Random springs in a harmonic body-centred cubic lattice: the zero-point energy

Atoms of mass 1 on an infinite body-centred cubic lattice move in three dimensions. A spring along the unit vector d costs ½K(d·(x_i − x_j))², with K = 1 to first neighbours (4 springs per atom). Independently, with probability 3/4, each spring has its stiffness multiplied by 4.
Bound the quantum ground-state energy per atom, e, with ħ = 1.

Bounds and ranges, including those in percent, are rounded outwards (lower ends down, upper ends up). Gaps and other percentages come from the printed bounds.

Let ξ = 1 or 4 be the factor on a spring's stiffness, so that ξ_k = ⟨ξᵏ⟩ = 13/4, 49/4, 193/4, 769/4. With D the force-constant matrix in mass-weighted coordinates, e = ½ tr √D per atom. This is 2.2869 to 2.2899 if every ξ = 1, and 4.5738 to 4.5798 if every ξ = 4. It is jointly concave in the ξ's and, as a trace norm, jointly convex in their square roots. By Jensen's inequality, the uniform crystal with ξ = 13/4 gives e ≤ 4.129, and that with ξ = 49/16 = ⟨√ξ⟩² gives e ≥ 4.002. The latter is also the energy of two pure domains, up to rounding.

At most μ₀ = 3 modes per atom can have ω > 0. The moments μ_k = tr Dᵏ per atom are sums over closed walks on the springs. Staying on one has the weight K(1/m_i + 1/m_j), and stepping to another at the same atom ±K/m times the cosine of their angle. Using one spring j times brings a factor ξ_j:
μ₁ = 8ξ₁ = 26
μ₂ = 16ξ₂ + (40/3)ξ₁² = 2021/6
μ₃ = 32ξ₃ + 80ξ₁ξ₂ + (80/9)ξ₁³ = 181229/36
μ₄ = 64ξ₄ + (640/3)ξ₁ξ₃ + (3112/27)ξ₂² + (3856/27)ξ₁²ξ₂ − (176/27)ξ₁⁴ = 11635931/144

Now 2e sums ω over the modes, and μ_k sums ω²ᵏ. By Hölder's inequality, e ≤ ½√(μ₀μ₁) ≤ 4.416 and e ≥ ½√(μ₁³/μ₂) ≥ 3.611. Polynomials that are nonnegative for ω ≥ 0 and have no odd power beyond ω, summed over the modes, do better:
(ω − 2)²(ω − 4)²(ω² + 12ω + 44) = ω⁶ − 48ω⁴ + 1200ω² − 3456ω + 2816 ≥ 0, so 6912e ≤ 2816μ₀ + 1200μ₁ − 48μ₂ + μ₃, or e ≤ 4.126.
ω(ω − 3)²(ω − 4)²(61ω³ + 854ω² + 4309ω + 8232) = 61ω⁸ − 3194ω⁶ + 64621ω⁴ − 762480ω² + 1185408ω ≥ 0, so 2370816e ≥ 762480μ₁ − 64621μ₂ + 3194μ₃ − 61μ₄, or e ≥ 3.883.

Such polynomials with n double roots need the moments up to μ_2n, and the best roots are Gauss nodes. The moments are exact, from an expansion in the fluctuations of ξ with the listed number of terms.
n | μ_2n/μ_(2n−1) | terms | e ≥ | e ≤ | gap/upper bound | seconds from n − 1 to n
2 | 16.1 | 4053 | 3.905 | 4.123 | 5.3% | 0.01
3 | 17.3 | 69117 | 3.987 | 4.078 | 2.2% | 0.2
4 | 17.9 | 1161465 | 4.018 | 4.066 | 1.2% | 3
In all, 4.018 ≤ e ≤ 4.066.

The random mixture lies 0.2% to 1.6% above two pure domains. At other probabilities, with n = 3 or the domains for the lower bound:
probability | μ₁ | μ₂ | e ≥ | e ≤ | excess over domains
0.1 | 10.4 | 938/15 | 2.515 (domains) | 2.566 | at most 2.1%
0.25 | 14 | 701/6 | 2.858 (domains) | 2.936 | at most 2.8%
0.5 | 20 | 658/3 | 3.430 (domains) | 3.524 | at most 2.8%
0.9 | 29.6 | 6218/15 | 4.345 (domains) | 4.395 | at most 1.2%